A ferromagnet with one antiferromagnetic bond on a sawtooth ring of four triangles

For spins ½, Dᵢⱼ = 1/4 − Sᵢ·Sⱼ projects a pair on its singlet. Up to which K is the polarized state, of energy 0, a ground state?
  (a) H = 2D₁₂ + D₁₃ + D₁₇ + D₂₃ + 2D₃₄ + D₃₅ + D₄₅ + 2D₅₆ + D₅₇ + D₆₇ + 2D₇₈ − K·D₁₈
  (b) H = 4D₁₂ + 3D₁₃ + 3D₁₇ + 4D₁₈ + 4D₂₃ + 4D₃₄ + 4D₄₅ + 4D₅₆ + 3D₅₇ + 4D₆₇ + 4D₇₈ − K·D₃₅
  (c) H = D₁₂ + 4D₁₃ + D₁₈ + D₂₃ + D₃₄ + 4D₃₅ + D₄₅ + D₅₆ + 4D₅₇ + D₆₇ + D₇₈ − K·D₁₇

Bounds are rounded outwards (lower ones down, upper ones up).

(a) By the octopus inequality of Caputo, Liggett and Richthammer, a star of positive couplings obeys Σᵢ JᵢDₖᵢ ≥ Σ JᵢJⱼDᵢⱼ/ΣJ, summed over the pairs of its ends, just as a star of conductances equals a mesh. Remove sites 2, 4, 3, 6, 5 and 7 in turn:
  2D₁₂ + D₂₃ ≥ (2/3)D₁₃, making (5/3)D₁₃
  2D₃₄ + D₄₅ ≥ (2/3)D₃₅, making (5/3)D₃₅
  (5/3)D₁₃ + (5/3)D₃₅ ≥ (5/6)D₁₅
  2D₅₆ + D₆₇ ≥ (2/3)D₅₇, making (5/3)D₅₇
  (5/6)D₁₅ + (5/3)D₅₇ ≥ (5/9)D₁₇, making (14/9)D₁₇
  (14/9)D₁₇ + 2D₇₈ ≥ (7/8)D₁₈
So H ≥ (7/8 − K)D₁₈, whatever the number of flipped spins.

One flipped spin with amplitudes cᵢ has 2⟨ψ|Dᵢⱼ|ψ⟩ = (cᵢ − cⱼ)². Take the network's voltages, in reverse order: c₁ = 16, c₈ = 0,
  c₇ = (7c₁ + 9c₈)/16 = 7
  c₅ = (2c₇ + c₁)/3 = 10
  c₆ = (2c₅ + c₇)/3 = 9
  c₃ = (c₁ + c₅)/2 = 13
  c₄ = (2c₃ + c₅)/3 = 12
  c₂ = (2c₁ + c₃)/3 = 15
Then 2⟨ψ|H|ψ⟩ = 2·1² + 3² + 9² + 2² + 2·1² + 3² + 2² + 2·1² + 3² + 2² + 2·7² − 16²K = 224 − 256K. The threshold is exactly K = 7/8 = 0.875.

Subtracting the mean of c leaves this unchanged, and makes the squared norm 1024 − 82²/8 = 367/2. At K = 1, then, the ground-state energy is at least 7/8 − 1 = −1/8 = −0.125 and at most (224 − 256)/(2·(367/2)) = −32/367 ≤ −0.0871. Numerically (uncertified) it is −0.089.

(b) Remove sites 2, 4, 6, 8, 1 and 7 in turn:
  4D₁₂ + 4D₂₃ ≥ 2D₁₃, making 5D₁₃
  4D₃₄ + 4D₄₅ ≥ 2D₃₅
  4D₅₆ + 4D₆₇ ≥ 2D₅₇, making 5D₅₇
  4D₁₈ + 4D₇₈ ≥ 2D₁₇, making 5D₁₇
  5D₁₃ + 5D₁₇ ≥ (5/2)D₃₇
  (5/2)D₃₇ + 5D₅₇ ≥ (5/3)D₃₅, making (11/3)D₃₅
So H ≥ (11/3 − K)D₃₅.

The voltages are c₃ = 6, c₅ = 0,
  c₇ = (2c₅ + c₃)/3 = 2
  c₁ = (c₃ + c₇)/2 = 4
  c₈ = (c₁ + c₇)/2 = 3
  c₆ = (c₅ + c₇)/2 = 1
  c₄ = (c₃ + c₅)/2 = 3
  c₂ = (c₁ + c₃)/2 = 5
Then 2⟨ψ|H|ψ⟩ = 4·1² + 3·2² + 3·2² + 4·1² + 4·1² + 4·3² + 4·3² + 4·1² + 3·2² + 4·1² + 4·1² − 6²K = 132 − 36K. The threshold is exactly K = 11/3 ≈ 3.6667.

The squared norm becomes 100 − 24²/8 = 28. At K = 4, then, the ground-state energy is at least 11/3 − 4 = −1/3 ≥ −0.3334 and at most (132 − 144)/(2·28) = −3/14 ≤ −0.2142. Numerically it is −0.219.

(c) Remove sites 2, 4, 3, 6, 5 and 8 in turn:
  D₁₂ + D₂₃ ≥ (1/2)D₁₃, making (9/2)D₁₃
  D₃₄ + D₄₅ ≥ (1/2)D₃₅, making (9/2)D₃₅
  (9/2)D₁₃ + (9/2)D₃₅ ≥ (9/4)D₁₅
  D₅₆ + D₆₇ ≥ (1/2)D₅₇, making (9/2)D₅₇
  (9/4)D₁₅ + (9/2)D₅₇ ≥ (3/2)D₁₇
  D₁₈ + D₇₈ ≥ (1/2)D₁₇, making 2D₁₇
So H ≥ (2 − K)D₁₇.

The voltages are c₁ = 6, c₇ = 0,
  c₈ = (c₁ + c₇)/2 = 3
  c₅ = (2c₇ + c₁)/3 = 2
  c₆ = (c₅ + c₇)/2 = 1
  c₃ = (c₁ + c₅)/2 = 4
  c₄ = (c₃ + c₅)/2 = 3
  c₂ = (c₁ + c₃)/2 = 5
Then 2⟨ψ|H|ψ⟩ = 1² + 4·2² + 3² + 1² + 1² + 4·2² + 1² + 1² + 4·2² + 1² + 3² − 6²K = 72 − 36K. The threshold is exactly K = 2.

The squared norm becomes 100 − 24²/8 = 28. At K = 3, then, the ground-state energy is at least 2 − 3 = −1 and at most (72 − 108)/(2·28) = −9/14 ≤ −0.6428. Numerically it is −0.747.